Bounds on the magnetization of the symmetric periodic Anderson model on the two-leg ladder at n = 2

Spin-½ electrons move on an infinite one-dimensional lattice with sites A and B in each cell. Each site i also has a second orbital, labelled i′. Each cell's bonds, with the far end's cell offset in brackets, are of two types:
  α (legs): A–A(1), B–B(1), with t = 1
  β (rungs): A–B, with t = 0.5
Each site has three bonds.

  H = −Σ_bonds t T_ij + Σ_sites [(U₂/2) q_i′² − v T_ii′],

with T_ij = Σ_σ (c†_iσ c_jσ + h.c.) and q_i = n_i − 1. Here U₂ = 2 and v = 0.5. There are n = 2 electrons per site, or 4 per cell. Let m be twice the total Sᶻ per site, and e(m) the lowest energy per site at that m. How large can m be in a ground state, with and without a field term −b m?

Bounds are rounded outwards (lower ones down, upper ones up), the lines' intercepts down and trial values Φ up; a tiny safety margin can shift even round values. Percentages come from the printed numbers, and the percentage of saturation is rounded up.

Lower bounds come from Anderson's argument. In a symmetry-averaged state equivalent terms have equal means, so one cell of H − 2bSᶻ has the same mean as any cluster operator h with the same total coefficient for each type of term. That mean is at least the lowest level of h over all particle numbers, or the sum of these if several clusters share h. All sites are equivalent. The coefficients are optimized on the sites A0 A1 (I) and A0 B0 (II), and then on A0 B0 A1 B1, in 4 s a point. Sites are named by position, so B1 is site B of cell 1. Upper bounds are from matrix-product states of bond dimension up to 56. The gap between the two is given relative to the energy 0.805 that the lowest trial state gains over uncorrelated sites, filled at random so as to minimize just the on-site terms. These have energy −0.618.

At m = 1/2, with sites numbered from 1 as listed, the coefficients on two sites, at b = 0.01, round to
  h on I = −0.8(T_11′ + T_22′)/2 − 2 T_12 + 1.6(q_1′² + q_2′²)/2 − 0.03(Sᶻ_1 + Sᶻ_2)/2 − 0.03(Sᶻ_1′ + Sᶻ_2′)/2.
  h on II = −0.2(T_11′ + T_22′)/2 − 0.5 T_12 + 0.4(q_1′² + q_2′²)/2 − 0.01(Sᶻ_1 + Sᶻ_2)/2 − 0.01(Sᶻ_1′ + Sᶻ_2′)/2.
With 0, 1, 2, … electrons the lowest levels are about 1.60, −0.53, −2.64, −3.47, −4.127, −3.47, −2.64, −0.53, 1.60 on I; 0.40, −0.13, −0.66, −0.87, −1.033, −0.87, −0.66, −0.13, 0.40 on II. The proved minima give e ≥ [−4.1275 − 1.0332 + 0.01]/2 ≥ −2.576. A separate certificate, not shown, has less rounded coefficients, and its own minima over all particle numbers give −2.575.

At m = 5/3, the coefficients on two sites, at b = 2.57, round to
  h on I = −0.66(T_11′ + T_22′)/2 − 2 T_12 + 1.29(q_1′² + q_2′²)/2 − 8.18(Sᶻ_1 + Sᶻ_2)/2 − 6.82(Sᶻ_1′ + Sᶻ_2′)/2.
  h on II = −0.34(T_11′ + T_22′)/2 − 0.5 T_12 + 0.71(q_1′² + q_2′²)/2 − 2.1(Sᶻ_1 + Sᶻ_2)/2 − 3.46(Sᶻ_1′ + Sᶻ_2′)/2.
The levels are about 1.29, −2.82, −5.21, −7.501, −7.503, −7.501, −5.21, −2.82, 1.29 on I; 0.71, −0.61, −1.85, −2.779, −2.780, −2.779, −1.85, −0.61, 0.71 on II. The proved minima give e ≥ [−7.5030 − 2.7801 + 2.57 × 10/3]/2 ≥ −0.859. A separate certificate with less rounded coefficients gives −0.857.

The table's other lower bounds, including all those on 4 sites, come from separate certificates that are not shown. Unless stated otherwise, what follows uses the better lower bound in each row. Full polarization is m = 2. Each certificate holds at every m, as a line of slope b below e(m).
m | lower bound, 2 sites | lower bound, 4 sites | upper bound | gap | the better bound's line
0 | −2.579 | −2.098 | −1.422 | 84% | −2.098
1/2 | −2.575 | −2.092 | −1.423 | 83% | −2.099 + 0.014m
1 | −2.571 | −2.084 | −1.393 | 86% | −2.916 + 0.832m
4/3 | −1.714 | −1.552 | −1.190 | 45% | −3.682 + 1.597m
3/2 | −1.286 | −1.286 | −0.988 | 37% | −5.141 + 2.57m
5/3 | −0.857 | −0.857 | −0.743 | 14% | −5.141 + 2.57m
The fully polarized state is a single product state, with e(2) = 0 exactly.

Without a field, no line may lie above a trial energy at the ground state's m. Here the state with m = 1/2 reaches −1.423, so m ≤ (−1.423 + 3.682)/1.597 ≤ 1.42. That is 71% of saturation at most. By convexity and spin reversal e(0) is the minimum, so full polarization costs at least 0.000 + 1.423 = 1.423 and at most 0.000 + 2.098 = 2.098 per site. To beat the state with m = 5/3, saturation needs b ≥ (0.000 + 0.743)/(1/3) ≥ 2.229.

In a field, m minimizes e − bm. A line a + sm and a trial value Φ of e − bm then require a + (s − b)m ≤ Φ.
  At b = 0.5 the state with m = 1 reaches −1.893, so m ≤ (−1.893 + 5.141)/(2.57 − 0.5) ≤ 1.57.
  At b = 1 the state with m = 4/3 reaches −2.523, so m ≥ (−2.523 + 2.099)/(0.014 − 1) ≥ 0.43 and m ≤ (−2.523 + 5.141)/(2.57 − 1) ≤ 1.67.
  At b = 1.5 the state with m = 5/3 reaches −3.243, so m ≥ (−3.243 + 2.099)/(0.014 − 1.5) ≥ 0.76 and m ≤ (−3.243 + 5.141)/(2.57 − 1.5) ≤ 1.78.
  At b = 2.1 the state with m = 5/3 reaches −4.243, so m ≥ (−4.243 + 3.682)/(1.597 − 2.1) ≥ 1.11 and m ≤ (−4.243 + 5.141)/(2.57 − 2.1) ≤ 1.92.

Convexity also brackets the field that holds a given m between chords (lower limits under 0.01 are left out):
  m = 1/2: b ≤ (−1.190 + 2.092)/(5/6) ≤ 1.09
  m = 1: b ≤ (−0.743 + 2.084)/(2/3) ≤ 2.02
  m = 4/3: b ≤ (0.000 + 1.552)/(2/3) ≤ 2.33
  m = 3/2: b ≥ (−1.286 + 1.393)/0.5 ≥ 0.21 and b ≤ (0.000 + 1.286)/0.5 ≤ 2.58
  m = 5/3: b ≥ (−0.857 + 1.190)/(1/3) ≥ 0.99 and b ≤ (0.000 + 0.857)/(1/3) ≤ 2.58